A moment hierarchy for Ni₂₄ as a tube of 4 stacked hexagons

All 24 sites are Ni²⁺ (s = 1). H = Σ J Sᵢ·Sⱼ over 42 bonds (model values, cm⁻¹):
J = 20 on the path 1–2–…–6, the path 7–8–…–12, the path 13–14–…–18, the path 19–20–…–24, 1–6, 7–12, 13–18, 19–24
J = 4 on 1–7, 2–8, 3–9, 4–10, 5–11, 6–12, 7–13, 8–14, 9–15, 10–16, 11–17, 12–18, 13–19, 14–20, 15–21, 16–22, 17–23, 18–24
It has 2.8×10¹¹ states and 24 site symmetries. Enclose its ground-state energy E₀.

Bounds are rounded outwards (lower ones down, upper ones up). Gaps and percentages come from the printed bounds.

Luttinger–Tisza. As a matrix, J + diag(μ) ⪰ 0 for μ = 44 on {1…6,19…24} and 48 on {7…18}. Then H + ½Σ μSᵢ² is a sum of squares, and E₀ ≥ −½Σ μ s(s+1) = −½(12×44×2 + 12×48×2) ≥ −1104.00. With s² instead, unentangled states have ⟨H⟩ ≥ −552.00.

Or split H into solvable pieces and their symmetry images, and add up the minima. S(A) sums the spins on the sites A:
  4 S₁·S(2,6,7) ≥ −4×1×(3 + 1) = −16 [12 images]
  2 S₇·S(8,12,13) ≥ −2×1×(3 + 1) = −8 [12 images]
  6 S₁·S(2,6) ≥ −6×1×(2 + 1) = −18 [12 images]
  8 S₇·S(8,12) ≥ −8×1×(2 + 1) = −24 [12 images]
Pairs in several pieces get their full J: 2×6 + 2×4 = 20 on 1–2; 2×8 + 2×2 = 20 on 7–8; 2×2 = 4 on 7–13 (and pairs equivalent by symmetry). So E₀ ≥ −12×16 − 12×8 − 12×18 − 12×24 = −792. Luttinger–Tisza's optimum would make 4 S₁·S(2,6,7) ≈ −24.0, below its minimum.

Singlets on 1–6, 2–3, 4–5, 7–12, 8–9, 10–11, 13–18, 14–15, 16–17, 19–24, 20–21, 22–23 give E₀ ≤ −12×40 = −480.

Matrix-product states of spin 0 keeping 10, 30 and 100 multiplets (4 s) certify E₀ ≤ −717.49, −717.81 and −717.82. From below, minimize ⟨H⟩ over moments that obey ⟨O†O⟩ ≥ 0 for O in a growing span of operators, and two commutator conditions that any ground state meets. Quadratics are Sᵢ·Sⱼ, Sᵢ×Sⱼ and the symmetric traceless tensors SᵢᵃSⱼᵇ (also with i = j). Gaps are relative to the best trial energy, −717.82:
  the identity and the 24 spins, which is Luttinger–Tisza with the best μ (22 moments, <0.1 s): E₀ ≥ −1104.00, gap 54%
  + quadratics on the 42 bonds (231 moments, 0.2 s): E₀ ≥ −735.28, gap 2.4%
  + quadratics on 114 pairs within distance 2 (879 moments, 2 s): E₀ ≥ −728.58, gap 1.5%
  + quadratics on all 276 pairs (1818 moments, 17 s): E₀ ≥ −725.82, gap 1.1%
  + ⟨[H, Sᵢ·Sⱼ×Sₖ]⟩ = 0 (1818 moments, 12 s): E₀ ≥ −725.52, gap 1.1%
  + ⟨[O†, [H, O]]⟩ ≥ 0 (1818 moments, 39 s): E₀ ≥ −723.40, gap 0.78%
So −30.142 ≤ E₀/24 ≤ −29.909. Entanglement gains at least −552 + 717.82 = 165.82 cm⁻¹, and the enclosure's width, 5.58, is 3.4% of that.

The quadratics gain 378.18 in reaching −725.82. That bound falls to −745.69 (5% of the gain lost) without Sᵢ·Sⱼ, falls to −852.80 (34% of the gain lost) without Sᵢ×Sⱼ and falls to −726.33 (under 1% of the gain lost) without the tensors.

Uncertified mean ⟨Sᵢ·Sⱼ⟩ in the last relaxation (trial state in brackets), for 120 of the 276 pairs:
  distance 1: −1.411 (−1.403) on 12 pairs like 1–2, −0.712 (−0.695) on 12 pairs like 1–7, −1.388 (−1.378) on 12 pairs like 7–8, −0.719 (−0.704) on 6 pairs like 7–13
  distance 2: 0.871 (0.876) on 12 pairs like 1–3, 0.647 (0.634) on 24 pairs like 1–8, 0.439 (0.435) on 12 pairs like 1–13
  distance 3: −0.839 (−0.860) on 6 pairs like 1–4
  distance 4: 0.599 (0.599) on 12 pairs like 1–10
  distance 5: −0.431 (−0.434) on 12 pairs like 1–16
The pieces' gap of 10% arises as the trial state's unrounded correlations give 4 S₁·S(2,6,7) ≈ −14.0 against −16, 2 S₇·S(8,12,13) ≈ −6.9 against −8, 6 S₁·S(2,6) ≈ −16.8 against −18 and 8 S₇·S(8,12) ≈ −22.1 against −24.

With ⟨H⟩ at most the trial energy, quadratics and commutators certify that in any ground state ⟨Sᵢ·Sⱼ⟩, averaged over the 12 pairs like 1–7, is in [−0.847, −0.445], out of [−2, 1]. Likewise S(S+1) ≤ 2.9, so the total spin is at most 1. As no loop is frustrated, Lieb–Mattis does better, and gives exactly 0.